He₄⁷⁺ as a rhombus: a lower bound from the local energy, built term by term

An electron moves around these fixed nuclei, with positions (x, y, z) in bohr:
  1: charge 2 at (0.696, 0, 0)
  2: charge 2 at (−0.696, 0, 0)
  3: charge 2 at (0, 0.4, 0)
  4: charge 2 at (0, −0.4, 0)
E is the ground-state energy. In atomic units, without the constant repulsion between the nuclei, H = −∇²/2 + V, where V is the sum over the nuclei of −(charge)/(distance from the nucleus). Write Δ for ∇².
A variational calculation with many Gaussians gives E ≈ −10.29 (computed). The task is to prove a lower bound without a basis set.

Terms that are alike share a coefficient, and are written as sums:
  Σ is over all the nuclei
  Σ_A is over nuclei 1 and 2
  Σ_B is over nuclei 3 and 4
  Σ_K is over the pairs (1, 3), (1, 4), (2, 3) and (2, 4), 0.80 apart
  Σ_L is over the pair (3, 4), 0.80 apart
  Σ_T is over the triples (1, 3, 4) and (2, 3, 4)
Inside a sum, a, b and d are the electron's distances from the first, second and third nucleus. So |∇a| = 1 and Δa = 2/a, and c = ∇a·∇b is the cosine of the angle between the directions to the two nuclei. Also r² = x² + y² + z².

The local energy of φ = exp(−S) is
  W = Hφ/φ = V + ΔS/2 − |∇S|²/2.
For any state ψ, integration by parts gives ⟨ψ|H − W|ψ⟩ = ∫|∇ψ − ψ∇φ/φ|²/2 ≥ 0, so E ≥ inf W (Barta's inequality). Here S must be finite inside the region. It may have cusps, but no kink across a surface, which would add a delta function to W. W is concave in the coefficients of S, so optimizing them is a convex problem with one constraint for each configuration, and only a few constraints are active. Adding a multiple of f to S changes W at the rate Δf/2 − ∇S·∇f. It can raise the best bound by at most its coefficient times the sum of these rates, weighted by the active constraints' Lagrange multipliers. Limits are for ε → 0⁺. Where W diverges, the constraint is that its leading coefficient is not negative, and the rates are those of that coefficient. The rates use the printed coefficients. Multipliers and optimized values are only computed. The multipliers add up to 1, apart from those where W diverges, and negligible ones are left out. “Proved” means that W ≥ the bound was verified for all configurations by interval arithmetic on boxes, with 1/r as a coordinate far away, and with each pole bounded through its coefficient. Proved bounds are rounded down, and the gaps and their percentages come from the bounds and E as printed.

Start with S = α Σ_A(a) + β Σ_B(a), a product of orbitals on all the nuclei. W's poles at the nuclei must not be negative, so α ≥ 2 and β ≥ 2. But far away all the ∇a are parallel, so |∇S|² tends to at least 64, and the best bound is only −32. S needs each cusp only near its own nucleus.

Each new term comes from a scan of simple ones, with additive constants sized from the variational calculation. Every candidate in turn is added, with all the coefficients roughly optimized, and one is picked by how close its bound comes to the computed E, with a penalty for a long formula. The other candidates shown are sampled afterwards, favouring those that gain, but leaving out any that beat it or nearly tie. Pairs of the candidates shown are tried too, though some may be skipped. A pair is kept only if it looks clearly better than those tried that include the term picked and have no tiny coefficient. The search also tries dropping a term that it added earlier, or changing any additive constant in it. These tries are reported only when they are adopted.

Round 1. About 150 candidates are tried for a term γf, including these:
  f = y²/√(0.1 + r²), Δf = −7y²/((0.1 + r²)√(0.1 + r²)) + 3r²y²/((0.1 + r²)²√(0.1 + r²)) + 2/√(0.1 + r²).
  f = Σ_K((a − b)⁴), Δf = Σ_K(8(a − b)³/a − 8(a − b)³/b + 24(1 − c)(a − b)²).
  f = 1/Σ(1/(1 + a)), for which, with m for the sum, ∇m = Σ((−1/(1 + a)²)∇a), Δm = Σ(2/(1 + a)³ − 2/(a(1 + a)²)) and Δf = 2|∇m|²/m³ − Δm/m².
  f = Σ_T(ln(a² + b² + d²)).
  f = ln(0.7 Σ_A(exp(−2a)) + Σ_B(exp(−2a))).
With all the coefficients optimized again:
  f | best γ | bound
  y²/√(0.1 + r²) | no gain (meaning under about 1% of what is left to gain)
  Σ_K((a − b)⁴) | −0.42 | −12.64
  1/Σ(1/(1 + a)) | 18 | −10.83
  Σ_T(ln(a² + b² + d²)) | no gain
  ln(0.7 Σ_A(exp(−2a)) + Σ_B(exp(−2a))) | −1.4 | −10.59
Keep ln(0.7 Σ_A(exp(−2a)) + Σ_B(exp(−2a))), so that S = α Σ_A(a) + β Σ_B(a) + γ ln(0.7 Σ_A(exp(−2a)) + Σ_B(exp(−2a))).
With γ = −1.41, β = 0.16 and α = 0.37, E ≥ −10.61 is proved, which leaves a gap of 0.32 to the computed E.
At the optimum, the active constraints are:
  (1) (0, 0, 0.33), 0.52 from nuclei 3 and 4: multiplier 0.7
  (2) (0.88, 0, 0), 0.18 from nucleus 1: multiplier 0.16
  (3) (0, 0.575, 0), 0.18 from nucleus 3: multiplier 0.14

Round 2. About 130 candidates are tried for a term δf, including these:
  f = ln(Σ(1/(0.5 + a²))), for which, with m for the sum, ∇m = Σ((−2a/(0.5 + a²)²)∇a), Δm = Σ(8a²/(0.5 + a²)³ − 6/(0.5 + a²)²) and Δf = Δm/m − |∇m|²/m².
  f = ln(Σ(1/(1 + a))), for which, with m for the sum, ∇m = Σ((−1/(1 + a)²)∇a), Δm = Σ(2/(1 + a)³ − 2/(a(1 + a)²)) and Δf = Δm/m − |∇m|²/m².
  f = ln(1 + r²), Δf = 6/(1 + r²) − 4r²/(1 + r²)².
  f = ln(Σ(1/(1 + a²))), for which, with m for the sum, ∇m = Σ((−2a/(1 + a²)²)∇a), Δm = Σ(8a²/(1 + a²)³ − 6/(1 + a²)²) and Δf = Δm/m − |∇m|²/m².
With all the coefficients optimized again:
  f | rates at (1), (2), (3) | weighted sum | best δ | bound
  ln(Σ(1/(0.5 + a²))) | −0.21, 0.30, −0.059 | −0.11 | no gain
  ln(Σ(1/(1 + a))) | 0.024, 0.46, 0.073 | 0.10 | 1.1 | −10.51
  ln(1 + r²) | 1.3, −2.5, −1.1 | 0.36 | 0.73 | −10.42
  ln(Σ(1/(1 + a²))) | −0.46, 0.88, 0.40 | −0.13 | −0.23 | −10.58
Keep ln(1 + r²), so that S = α Σ_A(a) + β Σ_B(a) + γ ln(0.7 Σ_A(exp(−2a)) + Σ_B(exp(−2a))) + δ ln(1 + r²).
With δ = 0.7, γ = −1.61, β = −0.17 and α = 0.086, E ≥ −10.418 is proved, which leaves a gap of 0.13.
At the optimum, the active constraints are:
  (1) (0.36, 0, 0.39), 0.51 from nucleus 1: multiplier 0.94
  (2) (0, 0.45, 0), 0.050 from nucleus 3: multiplier 0.04
  (3) (0.85, 0, 0), 0.15 from nucleus 1: multiplier 0.02
  (4) (ε, 0.4, 0), on nucleus 3: εW → β − 1.35γ − 2 (to three digits), multiplier 0.19

Round 3. About 130 candidates are tried for a term ηf, including these:
  f = Σ_B(ln(2 + a)), Δf = Σ_B(2/(a(2 + a)) − 1/(2 + a)²).
  f = Σ_K((a − b)²/(a + b)²), Δf = Σ_K(4(a − b)/(a(a + b)²) − 4(a − b)/(b(a + b)²) + 4(1 − c)/(a + b)² − 4(a − b)²/(a(a + b)³) − 4(a − b)²/(b(a + b)³) + 12(1 + c)(a − b)²/(a + b)⁴).
  f = Σ_B(ln(0.2 + a)), Δf = Σ_B(2/(a(0.2 + a)) − 1/(0.2 + a)²).
  f = Σ_K(a/(2 + b)), Δf = Σ_K(2/(a(2 + b)) − 2a/(b(2 + b)²) − 2c/(2 + b)² + 2a/(2 + b)³).
With all the coefficients optimized again:
  f | rates at (1), (2), (3), (4) | weighted sum | best η | bound
  Σ_B(ln(2 + a)) | −0.42, 7.3, −1.6, 0.50 | −0.040 | −0.66 | −10.400
  Σ_K((a − b)²/(a + b)²) | 2.9, −110, −3.8, −10 | −3.7 | −0.0029 | −10.412
  Σ_B(ln(0.2 + a)) | −2.2, 57, −4.7, 5 | 1.1 | 0.0095 | −10.413
  Σ_K(a/(2 + b)) | 0.13, −7.2, 0.47, −0.40 | −0.23 | −0.28 | −10.378
Keep Σ_K(a/(2 + b)), so that S = α Σ_A(a) + β Σ_B(a) + γ ln(0.7 Σ_A(exp(−2a)) + Σ_B(exp(−2a))) + δ ln(1 + r²) + η Σ_K(a/(2 + b)).
With η = −0.3, δ = 0.8, γ = −1.606, β = −0.285 and α = 0.334, E ≥ −10.38 is proved, which leaves a gap of 0.090.
At the optimum, the active constraints are:
  (1) (0.37, 0, 0.56), 0.65 from nucleus 1: multiplier 0.45
  (2) (0.23, 0, 0), 0.46 from nuclei 3 and 4: multiplier 0.38
  (3) (0.92, 0, 0), 0.22 from nucleus 1: multiplier 0.17
  (4) (ε, 0.4, 0), on nucleus 3: εW → β − 1.35γ − 0.401η − 2 (to three digits), multiplier 0.57

Round 4. About 110 candidates are tried for a term ζf, including these:
  f = Σ_T(ln(a² + b² + d²)).
  f = Σ_A(1/(0.3 + a²)), Δf = Σ_A(8a²/(0.3 + a²)³ − 6/(0.3 + a²)²).
  f = y²/√(0.1 + r²).
  f = ln(0.5 Σ_A(exp(−4a)) + Σ_B(exp(−4a))).
  f = Σ_A(1/(1 + a²)), Δf = Σ_A(8a²/(1 + a²)³ − 6/(1 + a²)²).
  f = Σ_T(abd/(a + b + d)²).
With all the coefficients optimized again:
  f | rates at (1), (2), (3), (4) | weighted sum | best ζ | bound
  Σ_T(ln(a² + b² + d²)) | −6.3, 17, −10, 0 | 1.9 | 0.024 | −10.348
  Σ_A(1/(0.3 + a²)) | 5.4, −6.6, −4.5, 0 | −0.84 | −0.012 | −10.372
  y²/√(0.1 + r²) | 1.3, 2.6, 1.0, 0 | 1.7 | 0.0041 | −10.372
  ln(0.5 Σ_A(exp(−4a)) + Σ_B(exp(−4a))) | 7.1, −0.24, −0.63, −3.7 | 0.89 | 0.027 | −10.357
  Σ_A(1/(1 + a²)) | 1.1, −1.9, −0.089, 0 | −0.24 | −0.051 | −10.371
  Σ_T(abd/(a + b + d)²) | −0.38, −0.10, −0.33, 0.50 | 0.020 | no gain
Keep Σ_T(ln(a² + b² + d²)), so that S = α Σ_A(a) + β Σ_B(a) + γ ln(0.7 Σ_A(exp(−2a)) + Σ_B(exp(−2a))) + δ ln(1 + r²) + η Σ_K(a/(2 + b)) + ζ Σ_T(ln(a² + b² + d²)).
With ζ = 0.024, η = −0.6, δ = 0.63, γ = −1.542, β = −0.315 and α = 0.61, E ≥ −10.35 is proved, which leaves a gap of 0.060.
At the optimum, the active constraints are:
  (1) (0.25, 0.27, 0), 0.28 from nucleus 3: multiplier 0.47
  (2) (0.2, 0, 0.6), 0.75 from nuclei 3 and 4: multiplier 0.33
  (3) (0.94, 0, 0), 0.24 from nucleus 1: multiplier 0.16
  (4) (0, 0.51, 0), 0.11 from nucleus 3: multiplier 0.03
  (5) (0, 0.2, 0), 0.20 from nucleus 3: multiplier 0.01

Round 5. About 110 candidates are tried for a term κf, including these:
  f = Σ_K(ab/(0.2 + a + b)), Δf = Σ_K(2a/(b(0.2 + a + b)) + 2b/(a(0.2 + a + b)) + 2c/(0.2 + a + b) − 2a(2 + c)/(0.2 + a + b)² − 2b(2 + c)/(0.2 + a + b)² + 4ab(1 + c)/(0.2 + a + b)³).
  f = Σ_A(1/(1 + a²)).
  f = Σ_K(1/(a² + b²)), Δf = Σ_K(−12/(a² + b²)² + 8a²/(a² + b²)³ + 8b²/(a² + b²)³ + 16abc/(a² + b²)³).
  f = Σ_K((a − b)⁴).
  f = ln(Σ(1/(0.3 + a)⁴)), for which, with m for the sum, ∇m = Σ((−4/(0.3 + a)⁵)∇a), Δm = Σ(20/(0.3 + a)⁶ − 8/(a(0.3 + a)⁵)) and Δf = Δm/m − |∇m|²/m².
  f = x²y²/(0.1 + r²)², Δf = 2x²/(0.1 + r²)² + 2y²/(0.1 + r²)² − 44x²y²/(0.1 + r²)³ + 24r²x²y²/(0.1 + r²)⁴.
  f = 1/Σ(1/(0.3 + a)), for which, with m for the sum, ∇m = Σ((−1/(0.3 + a)²)∇a), Δm = Σ(2/(0.3 + a)³ − 2/(a(0.3 + a)²)) and Δf = 2|∇m|²/m³ − Δm/m².
With all the coefficients optimized again:
  f | rates at (1), (2), (3), (4), (5) | weighted sum | best κ | bound
  Σ_K(ab/(0.2 + a + b)) | 2.05, −2.59, −3.14, 5.18, 5.16 | −0.19 | −0.041 | −10.345
  Σ_A(1/(1 + a²)) | −1.4, 1.4, 0.079, 1.4, −1.5 | −0.16 | −0.041 | −10.345
  Σ_K(1/(a² + b²)) | −42, 16, 17, 17, −20 | −11 | −0.0019 | −10.342
  Σ_K((a − b)⁴) | −0.74, 0.88, −10, −17, 5.0 | −2.1 | −0.011 | −10.334
  ln(Σ(1/(0.3 + a)⁴)) | 1.1, 8.3, 5.3, −41, −16 | 2.7 | 0.0036 | −10.344
  x²y²/(0.1 + r²)² | −3.4, 0.16, 0.91, 2.0, 2.0 | −1.3 | −0.011 | −10.344
  1/Σ(1/(0.3 + a)) | 0.21, −0.36, −0.28, 1.1, 0.53 | −0.027 | −0.28 | −10.345
Keep Σ_K((a − b)⁴), so that S = α Σ_A(a) + β Σ_B(a) + γ ln(0.7 Σ_A(exp(−2a)) + Σ_B(exp(−2a))) + δ ln(1 + r²) + η Σ_K(a/(2 + b)) + ζ Σ_T(ln(a² + b² + d²)) + κ Σ_K((a − b)⁴).
With κ = −0.011, ζ = 0.04, η = −0.86, δ = 0.6, γ = −1.49, β = −0.344 and α = 0.8004, E ≥ −10.336 is proved, which leaves a gap of 0.046.
At the optimum, the active constraints are:
  (1) (0.33, 0.27, 0.09), 0.37 from nucleus 3: multiplier 0.41
  (2) (0, 0.6, 0.3), 0.36 from nucleus 3: multiplier 0.25
  (3) (0.93, 0, 0.14), 0.27 from nucleus 1: multiplier 0.14
  (4) (0, 0.21, 0), 0.19 from nucleus 3: multiplier 0.12
  (5) (0.4, 0, 0.5), 0.58 from nucleus 1: multiplier 0.08

Round 6. About 100 candidates are tried for a term νf, including these:
  f = Σ_K(1/(1 + ab)), Δf = Σ_K(−2a/(b(1 + ab)²) − 2b/(a(1 + ab)²) − 2c/(1 + ab)² + 2a²/(1 + ab)³ + 2b²/(1 + ab)³ + 4abc/(1 + ab)³).
  f = Σ_L(1/(a² + b²)), Δf = Σ_L(−12/(a² + b²)² + 8a²/(a² + b²)³ + 8b²/(a² + b²)³ + 16abc/(a² + b²)³).
  f = Σ_T(abd/(a + b + d)²).
  f = Σ_K(1/(a² + b²)).
  f = Σ_L(1/(a + b)), Δf = Σ_L(−2/(a(a + b)²) − 2/(b(a + b)²) + 4(1 + c)/(a + b)³).
  f = Σ_K(1/(0.3 + ab)), Δf = Σ_K(−2a/(b(0.3 + ab)²) − 2b/(a(0.3 + ab)²) − 2c/(0.3 + ab)² + 2a²/(0.3 + ab)³ + 2b²/(0.3 + ab)³ + 4abc/(0.3 + ab)³).
With all the coefficients optimized again:
  f | rates at (1), (2), (3), (4), (5) | weighted sum | best ν | bound
  Σ_K(1/(1 + ab)) | −1.3, 3.6, 3.6, −6.6, 2.9 | 0.31 | 0.038 | −10.330
  Σ_L(1/(a² + b²)) | 2.93, 5.76, 3.31, −27.5, 5.27 | 0.23 | no gain
  Σ_T(abd/(a + b + d)²) | 0.0032, −0.34, −0.42, 0.79, −0.34 | −0.075 | −0.12 | −10.330
  Σ_K(1/(a² + b²)) | −35, 17, 17, −20, 16 | −8.8 | −0.00049 | −10.333
  Σ_L(1/(a + b)) | 0.423, 2.56, 1.53, −10.8, 1.73 | −0.13 | no gain
  Σ_K(1/(0.3 + ab)) | −1.7, 18, 20, −29, 13 | 4.2 | 0.0032 | −10.327
Keep Σ_K(1/(0.3 + ab)), so that S = α Σ_A(a) + β Σ_B(a) + γ ln(0.7 Σ_A(exp(−2a)) + Σ_B(exp(−2a))) + δ ln(1 + r²) + η Σ_K(a/(2 + b)) + ζ Σ_T(ln(a² + b² + d²)) + κ Σ_K((a − b)⁴) + ν Σ_K(1/(0.3 + ab)).
With ν = 0.003, κ = −0.012, ζ = 0.044, η = −0.9, δ = 0.5, γ = −1.47, β = −0.299 and α = 0.8514, E ≥ −10.329 is proved, which leaves a gap of 0.039.

In all, S = 0.8514 Σ_A(a) − 0.299 Σ_B(a) − 1.47 ln(0.7 Σ_A(exp(−2a)) + Σ_B(exp(−2a))) + 0.5 ln(1 + r²) − 0.9 Σ_K(a/(2 + b)) + 0.044 Σ_T(ln(a² + b² + d²)) − 0.012 Σ_K((a − b)⁴) + 0.003 Σ_K(1/(0.3 + ab))
gives E ≥ −10.329. The gap is 0.38% of the binding energy, −E.